Density-matrix conditions for a 10-site piece of the triangular lattice in the Hubbard model

The sites, with one orbital each, lie on a triangular grid:

 1   2   3   4
   5       6   7   8
                 9  10

The 14 nearest-neighbour bonds are 1–2–3–4, 6–7–8–9–10, 1–5, 2–5, 3–6, 4–6, 4–7, 7–9 and 8–10. The Hamiltonian is H = −t Σ hᵢⱼ + Σ εᵢnᵢ + U Σ nᵢ↑nᵢ↓, where hᵢⱼ = Σσ (c†ᵢσ cⱼσ + h.c.) hops along a bond. Here t = 1 and U = 12, so energies are in units of t. The site energy εᵢ is 3 on site 7, and 0 elsewhere.

We bound E₀, the lowest energy of this finite lattice model with 12 electrons and any spin, by minimizing ⟨H⟩ under conditions that every two-electron density matrix obeys. The dual solutions are verified in interval arithmetic.

Bounds are rounded outwards (lower ones down, upper ones up). Gaps, gains and their percentages come from the printed numbers.

The one-electron levels are −2.635, −2.227, −1.799, 0.243, 0.835, 1 (three times), 1.671 and 3.913, so 12 free electrons leave an open shell, with two in the three orbitals at 1. The best determinant found, which breaks spin symmetry with |n↑ − n↓| up to 0.96, gives E₀ ≤ 21.839 and a Lanczos vector of spin 1 over 44,100 determinants gives E₀ ≤ 21.070, a correlation energy of 0.769.

Averaged over spin rotations and the eight permutations of the sites that preserve H, the one- and two-electron density matrices have 932 distinct entries, which fix ⟨H⟩ and are tied by ⟨Σnᵢ⟩ = 12 and ⟨c†c(Σnᵢ − 12)⟩ = 0. Condition D asks for ⟨A†A⟩ ≥ 0 for every combination A of products cc, which gives blocks of 55 singlet and 45 triplet pairs. Alone, it lets all 66 electron pairs take the ground state of two electrons with the one-body terms divided by 11. That energy is at least −0.4455 for a singlet and −0.4421 for a triplet, so E₀ ≥ 66×(−0.4455) = −29.4030. This puts 9.11 electrons in one orbital.

Q does the same for c†c†, and G for c†c less a constant, with 100 charge and 100 spin operators. T1 and T2 ask for ⟨A†A + AA†⟩ ≥ 0 with A made of ccc or of c†cc, in which three-electron terms cancel; T2 has 1000 spin-½ and 450 spin-3/2 operators. Symmetry splits the blocks further.

conditions | largest block | seconds | E₀ ≥ | gap/correlation energy
DQ | 31 | 0.5 | 18.165 | 378%
DG | 52 | 1.1 | 14.555 | 847%
DQG | 52 | 1.3 | 19.821 | 162%
DQG + T1 | 133 | 4.3 | 20.207 | 112%
DQG + T2 terms within a bond | 52 | 1.7 | 20.086 | 128%
DQG + T2 terms on any two sites | 142 | 2.3 | 20.284 | 102%
DQG + T1 + T2 | 406 | 58 | 20.695 | 49%

The optima found violate the missing conditions by these lowest eigenvalues, for A with a unit vector of coefficients over distinct products of spin orbitals.

optimum | Q (singlet, triplet) | G (charge, spin) | T1 (spin ½, 3/2) | T2 (spin ½, 3/2)
D | −4.7, −4.7 | −23, −46 | −4.9, −4.9 | −46, −46
DQ | imposed | −0.47, −0.54 | −0.13, −0.099 | −0.62, −0.62
DG | −0.23, −0.066 | imposed | −0.20, −0.031 | −0.29, −0.16
DQG | imposed | imposed | −0.086, −0.024 | −0.12, −0.083
DQG + T1 | imposed | imposed | imposed | −0.054, −0.055

A most violated T2 operator at the DQG optimum has 1%, 73% and 26% of its weight on one, two and three sites. Of the 0.874 that T1 and T2 gain together, T1 alone brings 44% and T2 within bonds 30%. Taking one block out of DQG lowers its unrounded bound by 5.162 for Q's singlets, 0.430 for G's spin block, 0.242 for D's singlets, 0.052 for G's charge block and 0.023 for Q's triplets, and by under 0.001 for D's triplets. Some of the uncertified optimal moments compare with the symmetry-averaged trial state's as follows.

moment | DQ | DQG | all five | trial state
⟨n₁⟩ | 1.194 | 1.206 | 1.217 | 1.214
⟨n₂⟩ | 1.219 | 1.255 | 1.272 | 1.274
⟨n₃⟩ | 1.240 | 1.248 | 1.232 | 1.208
⟨n₄⟩ | 1.210 | 1.193 | 1.187 | 1.155
⟨n₇⟩ | 1.072 | 1.070 | 1.041 | 1.033
⟨n₁↑n₁↓⟩ | 0.195 | 0.209 | 0.221 | 0.216
⟨n₂↑n₂↓⟩ | 0.222 | 0.263 | 0.285 | 0.290
⟨n₃↑n₃↓⟩ | 0.242 | 0.255 | 0.244 | 0.223
⟨n₄↑n₄↓⟩ | 0.211 | 0.196 | 0.193 | 0.162
⟨n₇↑n₇↓⟩ | 0.089 | 0.097 | 0.083 | 0.078
⟨h₁₂⟩ | 0.592 | 0.616 | 0.613 | 0.643
⟨h₁₅⟩ | 0.841 | 0.618 | 0.531 | 0.427
⟨h₂₃⟩ | 1.106 | 0.779 | 0.759 | 0.773
⟨h₃₄⟩ | 0.619 | 0.589 | 0.543 | 0.471
⟨h₄₆⟩ | 0.544 | 0.512 | 0.401 | 0.310
⟨S₁·S₂⟩ | −0.117 | −0.031 | −0.057 | −0.081
⟨S₁·S₅⟩ | −0.407 | −0.076 | 0.0003 | 0.141
⟨S₂·S₃⟩ | −0.703 | −0.244 | −0.231 | −0.236
⟨S₃·S₄⟩ | −0.149 | −0.082 | −0.102 | −0.141
natural occupation 5 | 1.386 | 1.218 | 1.101 | 1.006
natural occupation 6 | 1.000 | 0.957 | 0.994 | 1.000
natural occupation 7 | 0.938 | 0.937 | 0.987 | 1.000
natural occupation 8 | 0.773 | 0.897 | 0.951 | 1.000

As the electron number N varies, the first three rungs give these lower bounds.

N | best determinant | trial spin | E₀ ≤ | DQ | DG | DQG | last gap/correlation energy
8 | −3.890 | 0 | −5.593 | −9.824 | −7.364 | −6.957 | 80%
9 | −2.327 | 1/2 | −3.380 | −7.560 | −4.736 | −4.534 | 110%
10 | 1.119 | 0 | 0.545 | −3.195 | −0.417 | −0.208 | 131%
11 | 11.436 | 3/2 | 10.604 | 6.520 | 6.347 | 8.921 | 202%
12 | 21.839 | 1 | 21.070 | 18.165 | 14.555 | 19.821 | 162%
13 | 32.327 | 1/2 | 32.016 | 30.436 | 24.070 | 31.516 | 161%
14 | 44.582 | 1 | 44.430 | 43.308 | 34.853 | 44.067 | 239%